Bazley's bounds for two anyons with statistics parameter 1/5 in a trap, with dipolar repulsion

Two anyons in a plane gain the phase exp(iπα), α = 1/5, on exchange, and their wavefunction vanishes at contact. They have H = ½(p₁² + p₂² + r₁² + r₂²) + V in oscillator units, with V = 8/r³ at distance r. E is the second level with relative angular momentum α and an unexcited centre of mass.

Bounds are rounded outwards (lower ones down, upper ones up). Gaps come from the printed numbers.

Write the state as f(r) times the free r^(1/5) exp(−r²/4). On f, H = 11/5 + K + V, and means ⟨…⟩ have the weight r^(7/5) exp(−r²/2). Here Krᵏ = k rᵏ − k(k + 2/5) rᵏ⁻², so Kr² = −24/5 + 2r². ⟨Krᵏ⟩ = 0 and ⟨r⟩ = μ = √2 Γ(17/10)/Γ(6/5) ≈ 1.399535 give ⟨r²⟩ = 12/5, ⟨r³⟩ = (17/5)μ, ⟨r⁴⟩ = 264/25, ⟨r⁵⟩ = (459/25)μ and ⟨r⁷⟩ = (16983/125)μ.

K has eigenfunctions f₀ = 1 and f₁ = 1 − (5/12)r², at 0 and 2, and ⟨f₁²⟩ = ⟨1 − (5/6)r² + (25/144)r⁴⟩ = 1 − 2 + 11/6 = 5/6. If P projects on the first n, Schwarz's inequality gives Bazley's V ≥ P(PV⁻¹P)⁻¹P. K plus this smaller operator is an n × n matrix with all other levels untouched, so its levels are lower bounds. V⁻¹ = r³/8 needs
⟨f₀|r³|f₀⟩ = ⟨r³⟩ = (17/5)μ
⟨f₀|r³|f₁⟩ = ⟨r³ − (5/12)r⁵⟩ = (17/5)μ − (153/20)μ = −(17/4)μ
⟨f₁|r³|f₁⟩ = ⟨r³ − (5/6)r⁵ + (25/144)r⁷⟩ = (17/5)μ − (153/10)μ + (1887/80)μ = (187/16)μ.
Normalized, V⁻¹ ≈ [[0.5948, −0.8145], [−0.8145, 2.454]], which is inverted before rounding.
For n = 2, inverting and adding K gives [[3.0823, 1.0232], [1.0232, 2.7472]], with second eigenvalue 2.91475 + √(0.16755² + 1.0232²) ≈ 3.952 < 4, so E − 11/5 ≥ 3.951.

Against the weight's r^(7/5), ⟨r⁻³⟩ diverges, so first-order theory gives no upper bound. Here are the bounds on E − 11/5, with gaps relative to V's shift of this level, about 2.04.
n | lower | below the final upper bound
2 | 3.951 | 4.3%
3 | 3.991 | 2.3%
4 | 3.999 | 1.9%
8 | 4.024 | 0.70%
16 | 4.0361 | 0.11%
32 | 4.03817 | 0.0069%
The last step divides the gap by 0.11/0.0069 ≈ 16. Inner projections and Rayleigh–Ritz on 24 powers of r, odd ones included and the trial ones starting at r (0.24 s), give 4.038309943 ≤ E − 11/5 ≤ 4.038309970. Altogether 6.238309943 ≤ E ≤ 6.238309970.